Contact wells on a ring

A particle on a ring of length 5 has H = −d²/dx² − Σgᵢδ(x − xᵢ) (ħ²/2m = 1), with g = (−3, 1, 1, 3) at the points 0, 2, 3, 4. Enclose the lowest energy E₀.

Bounds are rounded outwards (lower ones down, upper ones up). Gaps and percentages come from the rounded numbers as printed.

At fixed values v on the wells, the least ∫(ψ′² + κ²ψ²) is κv·Mv. A stretch of length L adds coth κL to M's diagonal at both ends and −1/sinh κL between them. So E₀ ≥ −κ² exactly when κM − diag g ≥ 0, and as no off-diagonal entry is positive it is enough that κ(Mv)ᵢ ≥ gᵢvᵢ for one positive v. Rational e^κ makes M rational.

κ = ln 8 gives (coth, 1/sinh) = (65/63, 16/63) for L = 1 and (4097/4095, 128/4095) for L = 2. With v = (1, 1, 1, 1),
  (1022/585) ln 8 ≥ −3, as (Mv)₁ = 2774/1365 − 128/4095 − 16/63 = 1022/585
  (1022/585) ln 8 ≥ 1, as (Mv)₂ = −128/4095 + 2774/1365 − 16/63 = 1022/585
  (14/9) ln 8 ≥ 1, as (Mv)₃ = −16/63 + 130/63 − 16/63 = 14/9
  (14/9) ln 8 ≥ 3, as (Mv)₄ = −16/63 − 16/63 + 130/63 = 14/9
so E₀ ≥ −ln²8 > −4.33.

κ = ln 5 gives (coth, 1/sinh) = (13/12, 5/12) for L = 1 and (313/312, 25/312) for L = 2. With v = (1, 1, 2, 5),
  −(1/13) ln 5 ≥ −3, as (Mv)₁ = 217/104 − 25/312 − 25/12 = −1/13
  (61/52) ln 5 ≥ 1, as (Mv)₂ = −25/312 + 217/104 − 5/6 = 61/52
  (11/6) ln 5 ≥ 2, as (Mv)₃ = −5/12 + 13/3 − 25/12 = 11/6
  (115/12) ln 5 ≥ 15, as (Mv)₄ = −5/12 − 5/6 + 65/6 = 115/12
so E₀ ≥ −ln²5 > −2.60.

κ = ln 4 gives (coth, 1/sinh) = (17/15, 8/15) for L = 1 and (257/255, 32/255) for L = 2. Then v = (0, 0, 1, 2) has Mv = (−16/15, −8/15, 6/5, 4), and κv·Mv = (6/5 + 8) ln 4 < 1 + 12 = Σgv². So E₀ ≤ −ln²4 < −1.92.

So −2.60 ≤ E₀ ≤ −1.92, a gap of 30% of |E₀|. Numerically (uncertified) E₀ ≈ −2.262. On the same scale the lower bounds −4.33 and −2.60 miss it by 91% and 15%, and the upper by 15%.